Second-order bounds on the quadrupole moment Θ_xx of umbelliferone

Umbelliferone, C₉H₆O₃, has the SMILES O=c1ccc2ccc(O)cc2o1, whose order numbers its heavy atoms. It is held planar, with these (y, z) in Å: O1 (1.40, −3.69), C2 (0.70, −2.70), C3 (−0.76, −2.68), C4 (−1.45, −1.51), C5 (−0.76, −0.25), C6 (−1.40, 1.01), C7 (−0.67, 2.18), C8 (0.74, 2.13), O9 (1.40, 3.31), C10 (1.40, 0.90), C11 (0.65, −0.28), O12 (1.33, −1.45), H on O9 (2.36, 3.15). The other hydrogens lie on the outer bisectors, with C–H = 1.09 Å. Ĥ is the Coulomb Hamiltonian of 8 of its 14 valence π electrons (76 electrons in all are frozen) in 8 orbitals: π₄² π₅² π₆² π₇² of Hartree–Fock (RHF) in 6-31G, and the lowest 4 of the 5 virtual π combinations closest to the STO-3G space. Its rounded integrals define a finite-basis problem, not the continuum one. Energies are in Eh, with totals counted from E(RHF) = −568.656 Eh. The Fock levels are π₄ −0.501 (25% on O12), π₅ −0.425 (23% on C4), π₆ −0.360 (35% on C10), π₇ −0.316 (22% on C5), π₈ 0.120 (25% on C4), π₉ 0.195 (32% on C11), π₁₀ 0.224 (18% on C2) and π₁₁ 0.335 (23% on C3). Percentages are uncertified weights of orbitals on atoms and, below, of vectors in excitations i → a of the RHF determinant (only the largest are listed).

ψ is the lowest of 1764 ¹A′ states (in Cs), and A is the quadrupole moment Θ_xx, ½Σq(3x² − r²) over all charges q, about the centre of nuclear charge (in ea₀²). Operators are projected on these states. Enclose ⟨A⟩ in ψ with a width quadratic in the error of the trial states φ: configuration interaction with at most a given number of unpaired electrons, the seniority. A sharp floor under the second level may be used. Bounds are rounded outwards. Widths are taken from the printed bounds; other table entries, intermediate steps and diagnostics use unrounded values.

As exceptions, shares of the width and ratios quoted in the text come from the printed numbers. The bound s on the sine of φ's angle to ψ is rounded up.

The one-electron matrix of A has the rounded eigenvalues 2.27, 2.71, 5.64, 7.13, 9.06, 11.4, 11.85, 17.83, and the nuclei and frozen electrons add −65.87. Filling the unrounded ones from either end with 4 pairs gives A₋ = −30.4 ≤ A ≤ A₊ = 34.5. The second ¹A′ level (58% π₇ → π₈), rounded down, is β = 0.198. A verified Cholesky factorization of Ĥ − β plus a rank-one term proves that only ψ lies below it (this step needs the whole matrix, and is not timed below). Let E and a be the means in φ, r = (Ĥ − E)φ, σ = ‖r‖ and f = (A − a)φ. By Temple and Eckart, the sine of φ's angle to ψ is at most s = σ/√(σ² + (β − E)²).

For x ⊥ φ, subtracting [Ĥ, |x⟩⟨φ| − |φ⟩⟨x|] from A leaves ⟨A⟩ unchanged since ψ is an eigenstate (the hypervirial theorem). In φ, the mean becomes a′ = a − 2⟨r, x⟩ and the spread ρ = ‖f − Kx‖, where K is Ĥ − E projected off φ. Splitting ψ along and across φ then puts ⟨A⟩ between a′ ∓ 2sρ + s²(A∓ − a′ ∓ 2σ‖x‖), and solving Kx ≈ f removes the term linear in s.

Seniority 6 has E = −0.0598 and σ = 0.01223, so s = 0.01223/√(0.01223² + 0.2578²) ≈ 0.0474. It has a = 0.319, ‖f‖ = 8.842 and ⟨r, f⟩ = 2.14×10⁻⁵. On f, K has mean 0.45747 and root mean square 0.47290, so the best multiple is x = (0.45747/0.47290²) f = 2.05 f, with ρ = 8.842×√(1 − (0.45747/0.47290)²) ≈ 2.24. With x minimizing ρ among m vectors f, Kf, …:
m | ms | ρ | ‖x‖ | a′ | 2sρ | lower | upper
0 | – | 8.84 | 0 | 0.319 | 0.838 | −0.6 | 1.3
1 | 9 | 2.24 | 18.1 | 0.319 | 0.212 | 0.03 | 0.61
2 | 16 | 1.09 | 20.0 | 0.320 | 0.104 | 0.14 | 0.51
4 | 24 | 0.375 | 21.0 | 0.320 | 0.0355 | 0.21 | 0.44
8 | 35 | 0.0503 | 21.2 | 0.320 | 0.00477 | 0.24 | 0.41
16 | 52 | 0.000476 | 21.2 | 0.320 | 4.51×10⁻⁵ | 0.24 | 0.40

At m = 8 the bounds are 0.320 − 0.00477 − 0.00224×(30.72 + 0.52) and 0.320 + 0.00477 + 0.00224×(34.18 + 0.52). The two terms in ρ are then 5.6% of the width, against 88% at m = 0. The last x is 26% π₇ → π₁₀, 24% π₅ → π₈ and 10% π₇ → π₈, and its largest contribution to a′ − a is 0.00037 (π₄ π₅ π₆ π₇ → π₈ π₉ π₁₀ π₁₁).

Diagonalization gives 0.32, from which these errors are counted. Each row uses the first m within 15% of its best width, and the last column divides its width by 0.0567, the distance from RHF's 0.3764 to the uncertified true 0.3197 (A₋ or A₊ marks a bound no better than that):
φ | dimension | σ | s | error of a | of the last a′ | width at m = 0 | m used | lower | upper | relative width
RHF | 1 | 0.214 | 0.734 | 0.057 | −0.031 | 64 | 2 | −25 | 28 | 930
seniority 0 | 70 | 0.184 | 0.647 | 0.062 | −0.029 | 54 | 2 | −19 | 21 | 710
seniority 2 | 630 | 0.162 | 0.579 | 0.039 | −0.0094 | 46 | 2 | −15 | 17 | 560
seniority 4 | 1470 | 0.0314 | 0.122 | −0.0089 | −0.00023 | 5.3 | 8 | −0.2 | 0.9 | 19
seniority 6 | 1750 | 0.0122 | 0.0474 | −0.00045 | −8.0×10⁻⁵ | 1.9 | 8 | 0.24 | 0.41 | 3.0

From seniority 0 to seniority 6, s falls 14-fold, the plain width 28-fold and the corrected one 240-fold. Every interval contains the RHF value, 0.376, so the direction of the correlation shift is not decided. ⟨A⟩ is positive, as seniority 6 is the first to prove. Of the uncertified shift, −0.0567, changes of occupation (chiefly π₅ −0.038, π₆ −0.052, π₇ −0.058, π₈ +0.062 and π₉ +0.047) supply 0.0593. The other −0.1160 is off-diagonal, A_pq times the density matrix, with its largest terms from π₇–π₈ (2×1.34×(−0.0396) ≈ −0.11), π₇–π₁₀ (2×3.76×0.00997 ≈ 0.075) and π₄–π₅ (2×2.93×0.0116 ≈ 0.068).